Sharing out the kinetic energy in H₇⁶⁺ as a piece of the triangular lattice

Nuclei 1–7, each of charge 1, are fixed in the xy plane at (0,2), (2,2), (3,1), (3,3), (4,0), (4,2) and (4,4), with x in units of 0.5 and y in units of 0.5√3. An electron in ℝ³, at distances r₁, …, r₇ from them, has H = −½Δ − 1/r₁ − … − 1/r₇ in atomic units. How well do fragments of fewer than 7 nuclei bound its ground energy E from below?

Bounds are rounded outwards (lower ones down, upper ones up). Gaps, and the percentages of them closed, come from the printed bounds.

The point group C₂v makes the sites within {3,4} and {5,7} equivalent. The distances are
site | to 1 | to 2 | to 3 | to 4 | to 5 | to 6 | to 7
1 | 0 | 1 | 1.73 | 1.73 | 2.65 | 2 | 2.65
2 | 1 | 0 | 1 | 1 | 2 | 1 | 2
3 | 1.73 | 1 | 0 | 1.73 | 1 | 1 | 2.65
5 | 2.65 | 2 | 1 | 2.65 | 0 | 1.73 | 3.46
6 | 2 | 1 | 1 | 1 | 1.73 | 0 | 1.73

If H is an average of Hamiltonians with charges on fewer sites, E is at least the average of their ground energies, since H's ground state is a trial state for each of these fragments. If each fragment's weight is shared among its images under C₂v, it's enough to match the total charges 1 on {1}, 1 on {2}, 2 on {3,4}, 2 on {5,7} and 1 on {6}. Single atoms do best with charge 7 each and the weights 1/7, 1/7, 2/7, 2/7 and 1/7, which gives E ≥ −24.5. For more sites, a search with linear programs picks weights, and charges in steps of 0.5. Beyond pairs it skips some sets of sites, favouring the most spread out. Pairs are certified in spheroidal coordinates, larger fragments by Birman–Schwinger.

With nearest-neighbour pairs:
−½Δ − 4/r₁ − 3/r₂ (sites 1 apart) ≥ −11.16, weight 1/4
−½Δ − 3/r₂ − 4/r₆ (sites 1 apart) ≥ −11.16, weight 1/12
−½Δ − 3/r₃ − 4/r₅ (sites 1 apart) ≥ −11.16, weight 1/2
−½Δ − 3/r₃ − 4/r₆ (sites 1 apart) ≥ −11.16, weight 1/6
The charges add up: (1/4)(4) = 1 on {1}; (1/4)(3) + (1/12)(3) = 1 on {2}; (1/2)(3) + (1/6)(3) = 2 on {3,4}; (1/2)(4) = 2 on {5,7}; (1/12)(4) + (1/6)(4) = 1 on {6}. So E ≥ −(1/4)(11.16) − (1/12)(11.16) − (1/2)(11.16) − (1/6)(11.16) ≥ −11.16.

With all pairs:
−½Δ − 3.5/r₁ − 3.5/r₆ (sites 2 apart) ≥ −7.95, weight 2/7
−½Δ − 3.5/r₂ − 3.5/r₅ (sites 2 apart) ≥ −7.95, weight 2/7
−½Δ − 3.5/r₃ − 3.5/r₄ (sites 1.73 apart) ≥ −8.29, weight 1/7
−½Δ − 3.5/r₃ − 3.5/r₇ (sites 2.65 apart) ≥ −7.46, weight 2/7
The charges add up: (2/7)(3.5) = 1 on {1}; (2/7)(3.5) = 1 on {2}; (1/7)(7) + (2/7)(3.5) = 2 on {3,4}; (2/7)(3.5) + (2/7)(3.5) = 2 on {5,7}; (2/7)(3.5) = 1 on {6}. So E ≥ −(2/7)(7.95) − (2/7)(7.95) − (1/7)(8.29) − (2/7)(7.46) ≥ −7.86.

With triples:
−½Δ − 2.5/r₁ − 2.5/r₃ − 2.5/r₄ (sites 1.73, 1.73, 1.73 apart) ≥ −6.53, weight 24/265
−½Δ − 2.5/r₁ − 2.5/r₅ − 2.5/r₆ (sites 2.65, 2, 1.73 apart) ≥ −6.02, weight 82/265
−½Δ − 2/r₂ − 2.5/r₃ − 2.5/r₄ (sites 1, 1, 1.73 apart) ≥ −7.50, weight 14/53
−½Δ − 2/r₂ − 2/r₅ − 2/r₇ (sites 2, 2, 3.46 apart) ≥ −4.11, weight 9/53
−½Δ − 2.5/r₂ − 2.5/r₅ − 2.5/r₇ ≥ −5.71, weight 14/265
−½Δ − 2/r₃ − 2/r₆ − 2.5/r₇ (sites 1, 2.65, 1.73 apart) ≥ −5.67, weight 6/53
The charges add up: (24/265)(2.5) + (82/265)(2.5) = 1 on {1}; (14/53)(2) + (9/53)(2) + (14/265)(2.5) = 1 on {2}; (24/265)(5) + (14/53)(5) + (6/53)(2) = 2 on {3,4}; (82/265)(2.5) + (9/53)(4) + (14/265)(5) + (6/53)(2.5) = 2 on {5,7}; (82/265)(2.5) + (6/53)(2) = 1 on {6}. So E ≥ −(24/265)(6.53) − (82/265)(6.02) − (14/53)(7.50) − (9/53)(4.11) − (14/265)(5.71) − (6/53)(5.67) ≥ −6.08.

With quadruples:
−½Δ − 2/r₁ − 2/r₃ − 2/r₄ − 1/r₆ (sites 1.73, 1.73, 2, 1.73, 1, 1 apart) ≥ −5.88, weight 1/2
−½Δ − 2/r₂ − 2/r₅ − 1/r₆ − 2/r₇ (sites 2, 1, 2, 1.73, 3.46, 1.73 apart) ≥ −5.18, weight 1/2
The charges add up: (1/2)(2) = 1 on {1}; (1/2)(2) = 1 on {2}; (1/2)(4) = 2 on {3,4}; (1/2)(4) = 2 on {5,7}; (1/2)(1) + (1/2)(1) = 1 on {6}. So E ≥ −(1/2)(5.88) − (1/2)(5.18) ≥ −5.53.

All 7 nuclei together, with 11 Sturmian shells each, give −5.2999 ≤ E ≤ −5.2936 in 2.3 s. Gaps are measured from −5.2936.
fragments | site sets tried | lower | gap/(−E) | previous gap closed | added time
atoms | 5 | −24.5 | 363% | – | –
nearest-neighbour pairs | 5 | −11.16 | 111% | 69% | 0.3 s
all pairs | 13 | −7.86 | 48% | 56% | 0.3 s
triples | 12 | −6.08 | 15% | 69% | 19 s
quadruples | 9 | −5.53 | 4.5% | 70% | 35 s

By weight, the chosen pairs are 2.15 apart, against 1.75 over all 21 pairs. Searching again without one pair and its equivalents takes −7.86 to −8.37 for {2,5}, −8.20 for {1,6}, −8.09 for {3,4} and −7.94 for {3,7}. The pair bound lets each fragment choose its own state, with these uncertified moments:
state | ⟨−½Δ⟩ | ⟨1/r⟩ at 1 | ⟨1/r⟩ at 2 | ⟨1/r⟩ at 3,4 | ⟨1/r⟩ at 5,7 | ⟨1/r⟩ at 6
{1,6}, charges 3.5, 3.5 | 5.82 | 1.97 | – | – | – | 1.97
{2,5}, charges 3.5, 3.5 | 5.82 | – | 1.97 | – | 1.97 | –
{3,4}, charges 3.5, 3.5 | 5.63 | – | – | 1.99 | – | –
{3,7}, charges 3.5, 3.5 | 6.05 | – | – | 1.93 | 1.93 | –
all 7 | 1.4 | 0.718 | 1.41 | 1.09 | 0.571 | 1.28
On average they pay 5.86 of kinetic energy for 13.7 of attraction, where the real state pays 1.4 for 6.7.

The nuclei repel by at least 14.18, so the −11.16 from nearest-neighbour pairs, unlike the atoms' bound, puts this geometry above −0.5, the energy of hydrogen and 6 distant bare nuclei.